The saturation field of the spin-(1, ½) Heisenberg chain with four-spin exchange

Each cell n ∈ ℤ has spins aₙ and bₙ of lengths 1 and ½ (ħ = 1), and

H = H₀ − h Sᶻ_total, with H₀ = Σₙ [aₙ·bₙ + bₙ·aₙ₊₁ − 0.25 [(aₙ·bₙ)(aₙ₊₁·bₙ₊₁) + (bₙ·aₙ₊₁)(bₙ₊₁·aₙ₊₂)]].

Bracket h_sat, the least h at which the polarized state is a ground state.

Bounds and percentage ranges are rounded outwards (lower ends down, upper ends up). Excesses come from the printed numbers.

The polarized state has ⟨H₀⟩ = 2 × 1/2 − 2 × 0.25 × 1/4 = 0.875 per cell. A magnon (one spin lowered by a step) of momentum k costs an eigenvalue of h + T, where the Hermitian matrix T has

T_aa = −0.75, T_bb = −1.5, T_ab = 0.375√2 (1 + e^(−ik)).

With u = cos k, det(h + T) = h² − 2.25h − 0.5625u + 0.5625. This is h(h − 2.25) at k = 0 and (h − 1.5)(h − 0.75) at k = π. Over all k, the largest root in h occurs at k = 0. Below it a magnon lowers the energy, so h_sat ≥ h₁ = 2.25, where det(h + T) = −0.5625(u − 1).

N magnons that change H₀ by E prove h_sat ≥ −E/N. A site named twice is lowered twice. On Bloch sums of the magnon pairs a₁a₂, a₁b₂, b₁b₂ and b₁a₃ with momentum 0, H₀ changes by [[−1.625, 0.4375√2, −0.25, 0.4375√2], [0.4375√2, −2.375, 0.5√2, 0], [−0.25, 0.5√2, −3.5, 0.5√2], [0.4375√2, 0, 0.5√2, −2.375]], with lowest level at most −4.2595, so h_sat ≥ 2.1297, not yet above h₁. Each row below limits the span from the first magnon to the last, in sites ordered a₁, b₁, a₂, …, which cramps the larger N.

N | greatest span | states | momentum | mean span | h_sat ≥ | above h₁?
2 | 48 | 97 | 0 | 2.5 | 2.4245 | yes
3 | 24 | 600 | 0 | 4.9 | 2.4824 | yes
4 | 12 | 644 | 0 | 7.1 | 2.5137 | yes
5 | 8 | 404 | 0 | 7.7 | 2.3744 | yes
6 | 6 | 144 | 0 | 5.5 | 1.4694 | no

The four magnons favour b₁b₂b₃b₄ (19%), a₁b₂b₃b₄ (6.3%) and b₁b₂b₃a₅ (6.3%), with the rest spread over other configurations. A matrix-product state of bond dimension 16 has ⟨H₀⟩ ≤ −1.47273 and ⟨Sᶻ⟩ ≥ 0.60213 per cell, which gives h_sat ≥ (0.875 + 1.47273)/(1.5 − 0.60213) ≥ 2.6147.

From above, H is the sum of the translates of

K = (1/2) (a₂·b₂ + a₃·b₃ + b₁·a₂ + b₂·a₃) − (1/4) [(a₂·b₂)(a₃·b₃) + (b₁·a₂)(b₂·a₃)] − h[(1/2) (aᶻ₂ + aᶻ₃) + (1/3) (bᶻ₁ + bᶻ₂ + bᶻ₃)],

whose polarized state lies below all its states with 1, 2, 3 and 4 magnons beyond h ≈ 2.739, 2.8375, 2.620 and 1.654 respectively (no larger number needs more than the highest of these), so h_sat ≤ 2.838. Longer runs of sites, and added terms that cancel between translates, give these upper bounds:

best cluster tried of each length | equal shares | best terms added | excess over 2.6147 | time
b₁…b₃ | 2.838 | 2.669 | 2.1% | 0.1 s
a₁…b₃ | 3.331 | 2.641 | 1.0% | 0.2 s
b₁…b₄ | 3.084 | 2.635 | 0.78% | 0.5 s

So 2.6147 ≤ h_sat ≤ 2.635, which exceeds h₁ by 16.2 to 17.2%. The lower bound comes from the matrix-product state, and the upper from the row b₁…b₄, by separate certificates that are not printed.

With coupling g on (aₙ·bₙ)(aₙ₊₁·bₙ₊₁) + (bₙ·aₙ₊₁)(bₙ₊₁·aₙ₊₂), and 2, 3 and 4 magnons kept within spans of only 32, 16 and 10 sites, which can understate or hide their binding:

g | h₁ | reached at | from 2 to 4 magnons | best upper bound on b₁…b₄
−0.125 | 2.625 | k = 0 | 2.6354 (N = 3) | 2.6634
−0.375 | 1.875 | k = 0 | 2.4679 (N = 4) | 2.6970
−0.5 | 1.5 | k = 0 | 2.4413 (N = 4) | 2.7807
−0.75 | 0.75 | k = 0 | 2.4055 (N = 4) | 2.9513